How many s, p, d, f and g electrons does the uranium atom have?

The uranium atom has 92 electrons and a fixed nucleus, with H = Σᵢ(−½∇ᵢ² − 92/rᵢ) + W (continuum, nonrelativistic, atomic units), where W sums 1/rᵢⱼ over 4186 pairs. Let n count the electrons with orbital angular momentum l. Bound ⟨n⟩ in an exact ground state, of energy E.

Bounds are rounded outwards (lower ones down, upper ones up). The gap and percentages come from the printed numbers.

The Hartree–Fock determinant [Rn] 5f⁴ 6d 7s ⁷L gives E ≤ −25664. So for any number t, a lower bound L on H + tn gives, in the ground state, t⟨n⟩ ≥ L − E ≥ L + 25664. Smearing the 92 electrons to Gaussians of width s lowers their repulsion, and their difference from a screening charge (charges q shaped like exp(−r²/a²)) has a positive Coulomb energy. Dropping that square gives Onsager's inequality W ≥ Σᵢu(rᵢ) − D, with u(r) = maxₛ[Σq erf(r/√(a² + s²))/r − 1/(√(2π)s)] and D = ΣΣqq′/√(π(a² + a′²)). That leaves independent electrons, whose lowest levels we add up. At t = 0, (q, a) = (4, 0.024), (16.1, 0.088), (39, 0.28), (30.8, 0.93) gives D ≤ 9996.11 (the unrounded sum of self-energies near 266, 1175, 2167, 407 and cross terms near 797, 626, 149, 2414, 599, 1396). At a few radii, with one term for each Gaussian and the smeared electron's self-energy last, adding the terms as rounded:

r | best s | u(r) | screened charge 92 − ru
0.01 | 0.012 | 161 + 204 + 157 + 37 − 33 = 526 | 86.7
0.03 | 0.017 | 113 + 195 + 156 + 37 − 23 = 478 | 77.7
0.1 | 0.035 | 40.0 + 139.2 + 149.7 + 37.2 − 11.4 = 354.7 | 56.5
0.3 | 0.084 | 13.3 + 53.6 + 110.9 + 36.0 − 4.7 = 209.1 | 29.3
1 | 0.30 | 4.00 + 16.10 + 38.98 + 26.25 − 1.33 = 84.00 | 8.0
3 | 1.2 | 1.33 + 5.36 + 12.99 + 10.21 − 0.33 = 29.56 | 3.3
10 | 4.2 | 0.400 + 1.609 + 3.897 + 3.077 − 0.095 = 8.888 | 3.1

Lower bounds on the filled levels of −½∇² − 92/r + u are 1s² −3721.28, 2s² −649.51, 2p⁶ −630.05, 3s² −165.22, 3p⁶ −155.31, 3d¹⁰ −136.31, 4s² −42.00, 4p⁶ −37.35, 4d¹⁰ −28.58, 4f¹⁴ −16.45, 5s² −9.29, 5p⁶ −7.45, 5d¹⁰ −4.20, 6s² −1.61, 6p⁶ −1.16, 6d⁶ −0.61, so E ≥ −16090.60 − 9996.11 ≥ −26087. That gap, 423 or 1.6% of the upper bound's size, gets divided by t, so t can't be small, while a large t distorts the atom.

The term tn shifts every level of one l by t, so t > 0 bounds the count from below and t < 0 from above. Each time the screening is refitted and the levels are refilled. An l that the determinant leaves empty is only lowered. The table has the best t tried from a round series, and, if that gives information, a smaller and a larger one.

l | t | L | count
s | 100 | −25382 | ≥ 2.8
s | 200 | −24845 | ≥ 4.0
s | 500 | −23645 | ≥ 4.0
s | −20 | −26616 | ≤ 47.6
s | −50 | −27817 | ≤ 43.1
s | −100 | −30483 | ≤ 48.2
p | 70 | −24960 | ≥ 10.0
p | 150 | −24000 | ≥ 11.0
p | 300 | −22975 | ≥ 8.9
p | −20 | −26948 | ≤ 64.2
p | −50 | −28572 | ≤ 58.2
p | −100 | −31993 | ≤ 63.3
d | 70 | −24998 | ≥ 9.5
d | 150 | −24198 | ≥ 9.7
d | 300 | −24023 | ≥ 5.4
d | −20 | −27019 | ≤ 67.8
d | −50 | −28786 | ≤ 62.5
d | −100 | −32293 | ≤ 66.3
f | 3000 | −25727 | ≥ −0.1 (no information)
f | −20 | −26861 | ≤ 59.9
f | −50 | −28327 | ≤ 53.3
f | −100 | −31426 | ≤ 57.7
g | −15 | −26357 | ≤ 46.2
g | −30 | −26846 | ≤ 39.4
g | −70 | −28752 | ≤ 44.2

With the s levels raised by 200, (q, a) = (3.6, 0.023), (14.5, 0.082), (35.6, 0.26), (36.3, 0.86) gives D ≤ 9667.67 and, per electron, the lower bounds 1s² −3532.33, 2p⁶ −639.35, 2s² −458.39, 3p⁶ −161.75, 3d¹⁰ −143.26, 4p⁶ −40.65, 4d¹⁰ −31.96, 4f¹⁴ −20.01, 5p⁶ −8.10, 5d¹⁰ −4.70, 6p⁶ −1.13, 5f¹⁴ −0.73, so H + tn ≥ −15176.88 − 9667.67 ≥ −24845. Compared with t = 0, the filling has 14 more in 5f, with 2 fewer in 3s, 2 fewer in 4s, 2 fewer in 5s, 2 fewer in 6s and 6 fewer in 6d. Hence the s count is ≥ (−24845 + 25664)/200 ≥ 4.0.

With the p levels raised by 150, (q, a) = (3.7, 0.023), (15, 0.086), (33.7, 0.25), (36.6, 0.9) gives D ≤ 9453.59 and, per electron, the lower bounds 1s² −3734.89, 2s² −660.51, 2p⁶ −491.69, 3s² −173.65, 3d¹⁰ −145.18, 4s² −48.66, 4d¹⁰ −35.32, 4f¹⁴ −23.23, 3p⁶ −13.90, 5s² −12.50, 5d¹⁰ −6.98, 5f¹⁴ −2.58, 6s² −2.53, 6d¹⁰ −1.10, so H + tn ≥ −14546.16 − 9453.59 ≥ −24000. Compared with t = 0, the filling has 14 more in 5f and 4 more in 6d, with 6 fewer in 4p, 6 fewer in 5p and 6 fewer in 6p. Hence the p count is ≥ (−24000 + 25664)/150 ≥ 11.0.

With the d levels lowered by 50, (q, a) = (4.7, 0.026), (19.8, 0.1), (30.8, 0.34), (32.6, 1.8) gives D ≤ 7807.14 and, per electron, the lower bounds 1s² −3758.14, 2s² −687.20, 2p⁶ −667.47, 3d¹⁰ −223.58, 3s² −201.94, 3p⁶ −192.14, 4d¹⁰ −108.69, 5d¹⁰ −72.51, 4s² −71.56, 4p⁶ −67.02, 6d¹⁰ −58.79, 7d¹⁰ −53.02, 8d¹⁰ −51.12, 9d⁶ −50.62, so H + tn ≥ −20978.28 − 7807.14 ≥ −28786. Compared with t = 0, the filling has 4 more in 6d, 10 more in 7d, 10 more in 8d and 6 more in 9d, with 14 fewer in 4f, 2 fewer in 5s, 6 fewer in 5p, 2 fewer in 6s and 6 fewer in 6p. Hence the d count is ≤ (−28786 + 25664)/(−50) ≤ 62.5.

Taking the best rows, and that each count lies between 0 and 92:

l | determinant | certified
s | 2 + 2 + 2 + 2 + 2 + 2 + 1 | 4.0 to 43.1
p | 6 + 6 + 6 + 6 + 6 | 11.0 to 58.2
d | 10 + 10 + 10 + 1 | 9.7 to 62.5
f | 14 + 4 | 0.0 to 53.3
g | 0 | 0.0 to 39.4

The lower bounds account for 24.7 of the 92 electrons, or 27%. The table shows a positive mean count for s, p and d, and leaves that open for f and g.